Stability against breakup of an exciton on a neutral donor with hole mass 20 and electron mass 1 in a plane

Four point charges move in a continuous plane, with H = Σ pᵢ²/2mᵢ + Σᵢ<ⱼ qᵢqⱼ/rᵢⱼ and ħ = 1. Particles 1 to 4 have charges +1, +1, −1, −1 and masses ∞, 20, 1, 1. E is the bottom of the spectrum, with identical particles symmetric in space. Labels such as 13 name groups of particles. Is there a bound state, and by how much?

All bounds are rounded outwards (lower ones down, upper ones up), with T and the required −V rounded up. Percentages come from the printed numbers and, except the first trial function's, are rounded down.

By the HVZ theorem the continuum starts at the lowest breakup into two fragments. A trial energy proves binding only against lower bounds on those. A fragment with no attraction counts as 0, and a pair with attraction −g/r and ν = 1/mᵢ + 1/mⱼ has −2g²/ν. Triples are bounded below by a verified local energy (Barta) or by their pairs. Upper bounds come from Gaussians or from their own breakups. Rounded outwards:
13, 14: g = 1, ν = 1, energy −2
23, 24: g = 1, ν = 1.05, energy [−1.9048, −1.9047]
123, 124: [−2.5375, −2.5214], at least 26% below its pair 13
134: [−2.2576, −2.2402], at least 12% below its pair 13
234: [−2.1427, −2.1292], at least 11% below its pair 23

The breakups, up to symmetry, are:
fragments | their charges | energy
13 + 24 | 0, 0 | [−3.9048, −3.9047]
123 + 4 | +1, −1 | [−2.5375, −2.5214]
134 + 2 | −1, +1 | [−2.2576, −2.2402]
234 + 1 | −1, +1 | [−2.1427, −2.1292]
12 + 34 | +2, −2 | 0
The lowest is 13 + 24.

A first trial function is exp(−Σ aᵢⱼrᵢⱼ²), with a₁₃ = a₁₄ = 0.68, a₂₃ = a₂₄ = 0.60 and the rest zero. Its kinetic energy is Σaν ≈ (2 × 0.68 × 1 + 2 × 0.60 × 1.05) ≈ 2.62. Each ⟨1/r⟩ is √(2π/Ω), where Ω is the pair's resistance in a network of conductances aᵢⱼ: Ω₁₂ = 1.569, Ω₁₃ = Ω₁₄ = 1.126, Ω₂₃ = Ω₂₄ = 1.224, Ω₃₄ = 1.563. The potential energy is 2.001 − 2 × 2.362 − 2 × 2.266 + 2.005 ≈ −5.25. The total, about −2.63, is 33% short of −3.9048.

Sums of such Gaussians, symmetrized and with every aᵢⱼ locally optimized as a random search adds terms, under a growing cap on their widths, give in ball arithmetic the upper bounds U. Margins are relative, and rounded down.
Gaussians | U | margin below −3.9048 | seconds
1 | −3.22 | −17.6% | 0.03
3 | −3.99 | 2.18% | 0.08
8 | −4.66 | 19.3% | 0.4
20 | −4.7689 | 22.1% | 1.1
60 | −4.7957 | 22.8% | 3.0
200 | −4.7975 | 22.8% | 11

U first passes −3.9048 with three Gaussians. The system is bound, by at least 0.892. A separate splitting of H into triples gives E ≥ −6.153, so the binding energy is at most 2.25.

In the last trial state (⟨1/r⟩ is rounded so as to raise the energy, and ⟨r⟩ is uncertified):
pairs | qᵢqⱼ | ⟨1/r⟩ | ⟨r⟩ | ⟨r⟩ of the pair alone
12 | +1 | 2.2227 | 0.518 | –
13, 14 | −1 | 3.5329 | 0.537 | 0.500
23, 24 | −1 | 3.4023 | 0.553 | 0.525
34 | +1 | 2.0531 | 0.764 | –
Its potential energy is thus V ≤ −9.5946, and its kinetic energy is found to be T ≤ 5.4226/m₂ + 2.2632/m₃ + 2.2632/m₄. For other masses the same state, best dilated, gives E ≤ −V²/(4T). That proves binding if it's below each breakup whose fragments don't have opposite charges, since a 1/r tail binds any that do. For example:
change | T | E ≤ | those breakups ≥ | verdict
m₂ × 0.5 | 5.0687 | −4.540 | −3.819 (13 + 24) | bound
m₂ × 0.9 | 4.8277 | −4.767 | −3.895 (13 + 24) | bound
m₂ × 1.1 | 4.7729 | −4.821 | −3.914 (13 + 24) | bound
m₂ × 2 | 4.6620 | −4.936 | −3.952 (13 + 24) | bound
m₃ × 0.5 | 7.0608 | −3.259 | −2.976 (14 + 23) | bound
m₃ × 0.9 | 5.0490 | −4.558 | −3.723 (14 + 23) | bound
m₃ × 1.1 | 4.5918 | −5.011 | −4.105 (13 + 24) | bound
m₃ × 2 | 3.6660 | −6.277 | −5.905 (13 + 24) | bound
m₃ and m₄ × 0.5 | 9.3240 | −2.468 | −1.976 (13 + 24) | bound
m₃ and m₄ × 0.9 | 5.3005 | −4.341 | −3.523 (13 + 24) | bound
m₃ and m₄ × 1.1 | 4.3861 | −5.247 | −4.286 (13 + 24) | bound
m₃ and m₄ × 2 | 2.5344 | −9.080 | −7.637 (13 + 24) | bound
At the original masses it's enough that −V ≥ 8.6565 > √(4 × 4.7976 × 3.9048). The repulsions add up to at most 4.276 and can only raise thresholds, so they could all be 21% stronger.